Temple's inequality for a hindered plane rotor

A plane rotor has H = −d²/dθ² + V with V = cos 2θ + (1/2) cos 4θ, on 2π-periodic functions and in units of its rotational constant. E₀ is its lowest energy. Enclose E₀ from the mean and variance of H in simple states, with a proved bound on the next level.

Bounds are rounded outwards (lower ones down, upper ones up), and energy variances are rounded up. Gaps and percentages come from the rounded numbers as printed.

The ground state has no node, so work among states even in θ. With c = cos θ ∈ [−1, 1], V = 4c⁴ − 2c² − 1/2.

Let E₁ be the next level in this sector. Without V, level n is n². Since
  V + 3/4 = 4c⁴ − 2c² + 1/4 = 4(c² − 1/4)² ≥ 0
min–max gives E₁ ≥ 1 − 3/4 = 1/4.

If E₁ ≥ ρ, then (H − E₀)(H − ρ) ≥ 0, so a state of mean energy η < ρ and variance σ² gives Temple's bounds η − σ²/(ρ − η) ≤ E₀ ≤ η. Take ρ = 1/4.

For ψ = 1 − c²/3, Hψ = −4c⁶/3 + 14c⁴/3 − 19c²/6 + 1/6. Averaging over the normalized measure, ⟨cⁿ⁺²⟩/⟨cⁿ⟩ = (n + 1)/(n + 2) and odd moments vanish, so ⟨c²⟩ = 1/2, ⟨c⁴⟩ = 3/8, ⟨c⁶⟩ = 5/16, ⟨c⁸⟩ = 35/128, ⟨c¹⁰⟩ = 63/256 and ⟨c¹²⟩ = 231/1024. Then
  ‖ψ‖² = ⟨c⁴/9 − 2c²/3 + 1⟩ = 1/24 − 1/3 + 1 = 17/24
  (ψ, Hψ) = ⟨4c⁸/9 − 26c⁶/9 + 103c⁴/18 − 29c²/9 + 1/6⟩ = 35/288 − 65/72 + 103/48 − 29/18 + 1/6 = −23/288
  ‖Hψ‖² = ⟨16c¹²/9 − 112c¹⁰/9 + 272c⁸/9 − 30c⁶ + 139c⁴/12 − 19c²/18 + 1/36⟩ = 77/192 − 49/16 + 595/72 − 75/8 + 139/32 − 19/36 + 1/36 = 41/576
so η = (−23/288)/(17/24) = −23/204 and σ² = (41/576)/(17/24) − (23/204)² < 0.0878. Thus E₀ ≥ −23/204 − 0.0878/(1/4 + 23/204) > −0.354789.

For ψ = 1 − 5c²/24 − c⁴/6, Hψ = −2c⁸/3 − c⁶/2 + 11c⁴/6 − 35c²/48 − 1/12. With ⟨c¹⁴⟩ = 429/2048 and ⟨c¹⁶⟩ = 6435/32768 as well,
  ‖ψ‖² = ⟨c⁸/36 + 5c⁶/72 − 167c⁴/576 − 5c²/12 + 1⟩ = 35/4608 + 25/1152 − 167/1536 − 5/24 + 1 = 547/768
  (ψ, Hψ) = ⟨c¹²/9 + 2c¹⁰/9 − 125c⁸/144 − 73c⁶/96 + 2303c⁴/1152 − 205c²/288 − 1/12⟩ = 77/3072 + 7/128 − 4375/18432 − 365/1536 + 2303/3072 − 205/576 − 1/12 = −521/6144
  ‖Hψ‖² = ⟨4c¹⁶/9 + 2c¹⁴/3 − 79c¹²/36 − 31c¹⁰/36 + 605c⁸/144 − 373c⁶/144 + 521c⁴/2304 + 35c²/288 + 1/144⟩ = 715/8192 + 143/1024 − 6083/12288 − 217/1024 + 21175/18432 − 1865/2304 + 521/6144 + 35/576 + 1/144 = 97/8192
so η = (−521/6144)/(547/768) = −521/4376 and σ² = (97/8192)/(547/768) − (521/4376)² < 0.00245. Thus E₀ ≥ −521/4376 − 0.00245/(1/4 + 521/4376) > −0.125698.

So −0.125698 ≤ E₀ ≤ −0.119058, a gap of 1.1% of the zero-point energy (0.631). Numerically (uncertified) E₀ ≈ −0.1191321. On the same scale the lower bounds −0.354789 and −0.125698 miss it by 37% and 1.0%, and the upper bounds −0.112745 and −0.119058 by 1.0% and 0.012%. With the numerical E₁ ≈ 1.424 for ρ, the last state would give about −0.1206463 (uncertified).